Concavity between exact solutions for a sextic potential in five dimensions

(a) A particle in five dimensions has H = −∇² + V with V = r⁶/16 + r⁴ + r²/4 (ħ²/2m = 1). E₀ is its lowest energy with angular momentum ℓ = 3. Enclose E₀ using nearby potentials whose lowest states are known in closed form.
(b) As in (a), with V = 9r⁶/4 + 6r⁴ − 37r²/2.
(c) As in (a), with V = 4r⁶ + 8r⁴ − 26r².

Bounds, including those on roots, are rounded outwards (lower ones down, upper ones up). Gaps and percentages come from the rounded numbers as printed.

(a) Writing ψ = r³Yf(r), with Y a spherical harmonic, makes f a radial function in 11 dimensions, with ∇²f = f″ + 10f′/r and weight r¹⁰.

Let λ be the coefficient of r² in V, here 1/4. The lowest level E(λ) is a minimum of linear functions, so it is concave. With φ = e^(−r⁴/16 − r²),
  Hφ = [(λ − 3/4)r² + 22]φ
  H(r²φ) = [(λ + 1/4)r⁴ + 30r² − 22]φ
  H(r⁴φ) = [(λ + 5/4)r⁶ + 38r⁴ − 52r²]φ
At λ = 3/4 − N, H keeps polynomials of degree N in r², times φ. The N + 1 eigenfunctions so found have at most N nodes, so they are the lowest.

N = 0, λ = 3/4: E = 22.

N = 1, λ = −1/4: the matrix [[22, −22], [−1, 30]] has the characteristic polynomial E² − 52E + 638, with lowest root 26 − √38, between 19.8355 and 19.8356.

N = 2, λ = −5/4: the matrix [[22, −22, 0], [−2, 30, −52], [0, −1, 38]] has the characteristic polynomial E³ − 90E² + 2540E − 22264, with lowest root between 17.5558 and 17.5559.

The chord from N = 0 to 1 lies under the curve, so E₀ ≥ (1/2)(22) + (1/2)(19.8355) ≥ 20.9177. The chord from N = 2 to 1, continued, lies over it: E₀ ≤ (3/2)(19.8356) − (1/2)(17.5558) ≤ 20.9755.

A trial state does better. Take f = φ = r e^(−3r²/2), so that f′/φ = 1/r − 3r. Averaging over the normalized φ², ⟨rⁿ⁺²⟩/⟨rⁿ⟩ = (n + 13)/6, so ⟨1/r²⟩ = 6/11, ⟨r²⟩ = 13/6, ⟨r⁴⟩ = 65/12 and ⟨r⁶⟩ = 1105/72. Then
  kinetic = ⟨9r² − 6 + 1/r²⟩ = 39/2 − 6 + 6/11 = 309/22
  potential = ⟨r⁶/16 + r⁴ + r²/4⟩ = 1105/1152 + 65/12 + 13/24 = 7969/1152
and E₀ ≤ 309/22 + 7969/1152 < 20.9630.

So 20.9177 ≤ E₀ ≤ 20.9630, a gap of 0.22% of the height above the bottom of the well. Numerically (uncertified) E₀ ≈ 20.93151. On the same scale the lower bound misses it by 0.066%, and the upper bounds 20.9755 and 20.9630 by 0.21% and 0.15%.

(b) Let λ be the coefficient of r² in V, here −37/2. With φ = e^(−3r⁴/8 − r²),
  Hφ = [(λ + 31/2)r² + 22]φ
  H(r²φ) = [(λ + 43/2)r⁴ + 30r² − 22]φ
  H(r⁴φ) = [(λ + 55/2)r⁶ + 38r⁴ − 52r²]φ
At λ = −6N − 31/2, H keeps polynomials of degree N in r², times φ.

N = 0, λ = −31/2: E = 22.

N = 1, λ = −43/2: the matrix [[22, −22], [−6, 30]] has the characteristic polynomial E² − 52E + 528, with lowest root 26 − 2√37, between 13.8344 and 13.8345.

N = 2, λ = −55/2: the matrix [[22, −22, 0], [−12, 30, −52], [0, −6, 38]] has the characteristic polynomial E³ − 90E² + 2060E − 8184, with lowest root between 5.0072 and 5.0073.

The chord from N = 0 to 1 lies under the curve, so E₀ ≥ (1/2)(22) + (1/2)(13.8344) ≥ 17.9172. The chord from N = 2 to 1, continued, lies over it: E₀ ≤ (3/2)(13.8345) − (1/2)(5.0072) ≤ 18.2482.

A rough trial state does no better. Take f = φ = r³ e^(−3r²), so that f′/φ = 3/r − 6r. Averaging over the normalized φ², ⟨rⁿ⁺²⟩/⟨rⁿ⟩ = (n + 17)/12, so ⟨1/r²⟩ = 4/5, ⟨r²⟩ = 17/12, ⟨r⁴⟩ = 323/144 and ⟨r⁶⟩ = 2261/576. Then
  kinetic = ⟨36r² − 36 + 9/r²⟩ = 51 − 36 + 36/5 = 111/5
  potential = ⟨9r⁶/4 + 6r⁴ − 37r²/2⟩ = 2261/256 + 323/24 − 629/24 = −1003/256
and E₀ ≤ 111/5 − 1003/256 = 23401/1280 < 18.2821.

So 17.9172 ≤ E₀ ≤ 18.2482, a gap of 1.2% of the height above the bottom of the well (28.2). Numerically (uncertified) E₀ ≈ 17.99675. On the same scale the lower bound misses it by 0.28%, and the upper bounds 18.2482 and 18.2821 by 0.89% and 1.0%.

(c) Let λ be the coefficient of r² in V, here −26. With φ = e^(−r⁴/2 − r²),
  Hφ = [(λ + 22)r² + 22]φ
  H(r²φ) = [(λ + 30)r⁴ + 30r² − 22]φ
  H(r⁴φ) = [(λ + 38)r⁶ + 38r⁴ − 52r²]φ
At λ = −8N − 22, H keeps polynomials of degree N in r², times φ.

N = 0, λ = −22: E = 22.

N = 1, λ = −30: the matrix [[22, −22], [−8, 30]] has the characteristic polynomial E² − 52E + 484, with lowest root 26 − 8√3, between 12.1435 and 12.1436.

N = 2, λ = −38: the matrix [[22, −22, 0], [−16, 30, −52], [0, −8, 38]] has the characteristic polynomial E³ − 90E² + 1868E − 2552, with lowest root between 1.4683 and 1.4684.

The chord from N = 0 to 1 lies under the curve, so E₀ ≥ (1/2)(22) + (1/2)(12.1435) ≥ 17.0717. The chord from N = 2 to 1, continued, lies over it: E₀ ≤ (3/2)(12.1436) − (1/2)(1.4683) ≤ 17.4813.

A trial state does better. Take f = φ = r³ e^(−7r²/2), so that f′/φ = 3/r − 7r. Averaging over the normalized φ², ⟨rⁿ⁺²⟩/⟨rⁿ⟩ = (n + 17)/14, so ⟨1/r²⟩ = 14/15, ⟨r²⟩ = 17/14, ⟨r⁴⟩ = 323/196 and ⟨r⁶⟩ = 969/392. Then
  kinetic = ⟨49r² − 42 + 9/r²⟩ = 119/2 − 42 + 42/5 = 259/10
  potential = ⟨4r⁶ + 8r⁴ − 26r²⟩ = 969/98 + 646/49 − 221/7 = −17/2
and E₀ ≤ 259/10 − 17/2 = 87/5 = 17.4.

So 17.0717 ≤ E₀ ≤ 17.4000, a gap of 1.1% of the height above the bottom of the well (31.2). Numerically (uncertified) E₀ ≈ 17.17055. On the same scale the lower bound misses it by 0.32%, and the upper bounds 17.4813 and 17.4000 by 1.0% and 0.74%.